Rydberg blockade on a 36-site patch of the honeycomb lattice, at detuning Δ = 2

36 atoms sit on a triangular grid of spacing 1 (dots are empty):
   .   .   .   1   .   .   .   .   .   .
 .   .   .   2   .   .   .   .   3   .
   .   .   .   4   .   .   5   6   .   .
 .   .   7   8   .   9  10   .  11  12
   .  13   .  14  15   .  16  17   .  18
19   .  20  21   .  22  23   .  24   .
  25  26   .  27  28   .  29  30   .   .
 .   .  31  32   .   .  33   .   .   .
   .  34   .   .   .   .  35   .   .   .
 .   .   .   .   .   .  36   .   .   .
A radius of 1.3 blockades 41 pairs. No such pair may be doubly excited. In units of half the Rabi frequency, H = −Σ σˣᵢ − Δk on the allowed configurations, where k counts excited atoms and Δ = 2. Bound the lowest energy E₀.

Bounds, including those on Hψ/ψ, ⟨k⟩ and the cliques' levels, are rounded outwards (lower ones down, upper ones up). Widths come from the printed bounds.

Keeping the blockade only inside the cliques {1,2}, {3,6}, {4,8}, {5,10}, {7,13}, {9,15}, {11,17}, {12,18}, {14,21}, {16,23}, {19,25}, {20,26}, {22,28}, {24,30}, {27,32}, {29,33}, {31,34}, {35,36} enlarges the space, which can only lower the energy. Each clique is then a superatom whose drive grows as √size, with lowest level −(2 + √(4 + 4×2))/2 > −2.733, so E₀ ≥ −18×2.733 = −49.194. Keeping it inside the larger parts {1…18} and {19…36}, with 6927 and 6927 states, certified diagonalization gives E₀ ≥ −24.501 − 24.501 = −49.002.

Off-diagonal elements are ≤ 0, so E₀ ≥ min Hψ/ψ for any ψ > 0 (Barta). The N(k) configurations with k excitations leave at most F(k) atoms free to be excited. Take ψ = 1.36ᵏ. Then Hψ/ψ (last column) is lowest for an excited set that leaves the most free:
k | N | F | −k/1.36 − 2k − 1.36F ≥
0 | 1 | 36 | −48.96
1 | 36 | 34 | −48.98
2 | 589 | 32 | −49
3 | 5808 | 30 | −49.01
4 | 38,596 | 28 | −49.03
5 | 183,102 | 26 | −49.04
6 | 640,909 | 24 | −49.06
7 | 1,687,310 | 22 | −49.07
8 | 3,376,020 | 20 | −49.09
9 | 5,154,970 | 18 | −49.1
10 | 6,003,232 | 16 | −49.12
11 | 5,308,440 | 14 | −49.13
12 | 3,537,691 | 12 | −49.15
13 | 1,758,444 | 10 | −49.16
14 | 642,367 | 8 | −49.18
15 | 168,294 | 6 | −49.19
16 | 30,176 | 4 | −49.21
17 | 3352 | 2 | −49.22
18 | 176 | 0 | −49.24
So this ψ gives E₀ ≥ −49.24. From above, ψ = 2.3ᵏ weights the rows by N×5.29ᵏ, mostly k = 11 (1.0%), k = 12 (3.6%), k = 13 (9.5%), k = 14 (18.3%), k = 15 (25.3%), k = 16 (24.0%), k = 17 (14.1%) and k = 18 (3.9%). The unrounded weights give ⟨k⟩ ≥ 15.106, so E₀ ≤ −(2 + 2/2.3)⟨k⟩ ≤ −43.34.

Now let ψ be any function of k. Barta gives E₀ ≥ −49.18 if every ratio r(k) = ψ(k+1)/ψ(k) has F(k)r(k) ≤ 49.18 − 2k − k/r(k−1). Rounding each down:
  r(0) = 49.18/36 → 1.366
  r(1) = (49.18 − 2 − 1/1.366)/34 → 1.366
  r(2) = (49.18 − 4 − 2/1.366)/32 → 1.366
  r(3) = (49.18 − 6 − 3/1.366)/30 → 1.366
  then 1.366, 1.366, 1.366, 1.366, 1.366, 1.366, 1.366, 1.366, 1.366, 1.366, 1.366, 1.366, 1.366, 1.367
and finally 49.18 − 36 − 18/1.367 ≈ 0.012 ≥ 0. This is a tridiagonal eigenproblem with squared off-diagonals (k+1)F(k) = 36, 68, 96, 120, 140, 156, 168, 176, 180, 180, 176, 168, 156, 140, 120, 96, 68, 36. Rayleigh's upper bound replaces F(k) by its mean (k+1)N(k+1)/N(k), giving 36, 65.4, 88.7, 106, 119, 126, 129, 128, 124, 116, 107, 96.0, 84.0, 71.6, 58.9, 45.9, 32.1, 17.0.

Barta's and Rayleigh's bounds, each optimized separately, with parameters counted after symmetry and widths relative to the 7.37 that driving provably gains below −36:
  ψ(k), from the two tridiagonal eigenvalues (18 parameters): [−49.18, −43.37], 79%
The larger parts do better from below, and narrow that to [−49.002, −43.37], 76%.

Elsewhere ψ(k) gives [−8.10, −7.69] at Δ = −4, [−25.46, −21.36] at Δ = 0 and [−361.80, −360.84] at Δ = 20. For large Δ the ends approach −18Δ − 36/Δ and −18Δ − 17.0/Δ.